Ising ring of four spins with a mode that stretches one bond and shortens another

With Pauli matrices X, Y, Z, and no cut-off on the quanta, whose energy is the unit,
H = h + a†a + gV(a + a†), g = 0.8,
h = X₁ + X₂ + X₃ + X₄ − 0.5(Z₁Z₂ + Z₁Z₄ + Z₂Z₃ + Z₃Z₄),
V = −Z₁Z₄ + Z₃Z₄.
Enclose the lowest energy E.

Bounds, which may include a small safety margin, are rounded outwards (lower ones down, upper ones up). Gaps come from the printed numbers.

h has the lowest level −4.272. With |A|² = A†A, dropping |a + gV|² leaves h − 0.64V² ≥ −5.745, where
V² = 2 − 2Z₁Z₃.
The bound ignores the commutators
C = [h, V] = 2i(Y₁Z₄ + Z₁Y₄ − Y₃Z₄ − Z₃Y₄),
D = [V, C] = −4(X₁ + X₃) − 8X₄ + 8Z₁Z₃X₄,
C†C = 16 − 8(Y₁Y₃ + Z₁Z₃ − X₁X₄ − X₃X₄).

Eigenstates have ⟨[H, Va]⟩ = ⟨(C − V)a − gV²⟩ = 0. Adding cg times this and its adjoint turns the square into |a + g(1 − c)V − gcC|², and leaves h − g²[(1 + c²)V² − c(1 − c)D + c²C†C]. Its lowest level, a lower bound on E for any c, is at least −5.238 at c = 0.05, −4.906 at 0.1, −4.748 at 0.15, −5.121 at 0.2 and −5.921 at 0.25 (near the best of eleven values tried, 9 ms in all). For c = 0.15 the operator is
h − 0.6544V² + 0.0816D − 0.0144C†C = −1.5392 + 0.6736(X₁ + X₃) + X₂ + 0.3472X₄ − 0.5(Z₁Z₂ + Z₁Z₄ + Z₂Z₃ + Z₃Z₄) + 0.1152(Y₁Y₃ − X₁X₄ − X₃X₄) + 1.424Z₁Z₃ + 0.6528Z₁Z₃X₄.

The adiabatic bound works with the coordinate q = (a + a†)/2 instead. The zero-point energy of an oscillator of frequency κ gives a†a ≥ (1 − κ²)q² − (1 − κ)/2, and what is left can be minimized at each q. The lowest level of h + 1.6qV is concave in q, so it lies above its chords, and its slope is at most 3.2 in size. At q = 0, ±0.25, …, ±2 it is at least −4.272, −4.333, −4.523, −4.85, −5.307, −5.868, −6.501, −7.184, −7.897. With κ = 0.2 the worst piece is −3.063 − 2.244q + 0.96q² − 0.4, at q ≈ 1.169, so E ≥ −4.775. A finer and wider grid gives −4.767 at κ = 0.15, and a coherent state at q = 1.125 gives E ≤ −4.309.

Ritz gives −4.475 with 1 quantum, −4.548 with 2, −4.609 with 4 and −4.62482 with 8. From below, E ≥ x if every 16×16 pivot Fₙ = h + n − x − (n + 1)g²VFₙ₊₁⁻¹V is positive, where a completed square shows Fₙ ≥ n/2 for large n. With that and Ritz at 25 quanta, E is in [−4.6249758, −4.6249757] (50 ms). Relative to the shift from h's level (≈ 0.353) the gaps are 317% (square), 35% (commutator) and 40% (adiabatic).

uncertified means | h | V² | D | C†C
lowest level at c = 0 | −3.88 | 2.91 | 18.53 | 29.49
at c = 0.15 | −4.12 | 2.43 | 17.14 | 30.23
Ritz state, with ⟨a†a⟩ ≈ 0.50 | −3.63 | 2.45 | 12.40 | 30.18

As g varies, with the lower bounds on the left:
g | square | commutator (c) | adiabatic (κ) | E | coherent state
0.2 | −4.339 | −4.295 (0.15) | −4.292 (0.96) | [−4.285, −4.284] | −4.271
0.4 | −4.559 | −4.367 (0.15) | −4.347 (0.85) | [−4.326, −4.325] | −4.271
0.6 | −4.997 | −4.506 (0.15) | −4.457 (0.65) | [−4.413, −4.412] | −4.271
0.8 | −5.745 | −4.748 (0.15) | −4.767 (0.15) | [−4.625, −4.624] | −4.309
1.2 | −8.409 | −7.212 (0.05) | −7.503 (0.05) | [−7.031, −7.030] | −7.012
1.6 | −12.623 | −11.642 (0.03) | −11.873 (0) | [−11.377, −11.376] | −11.369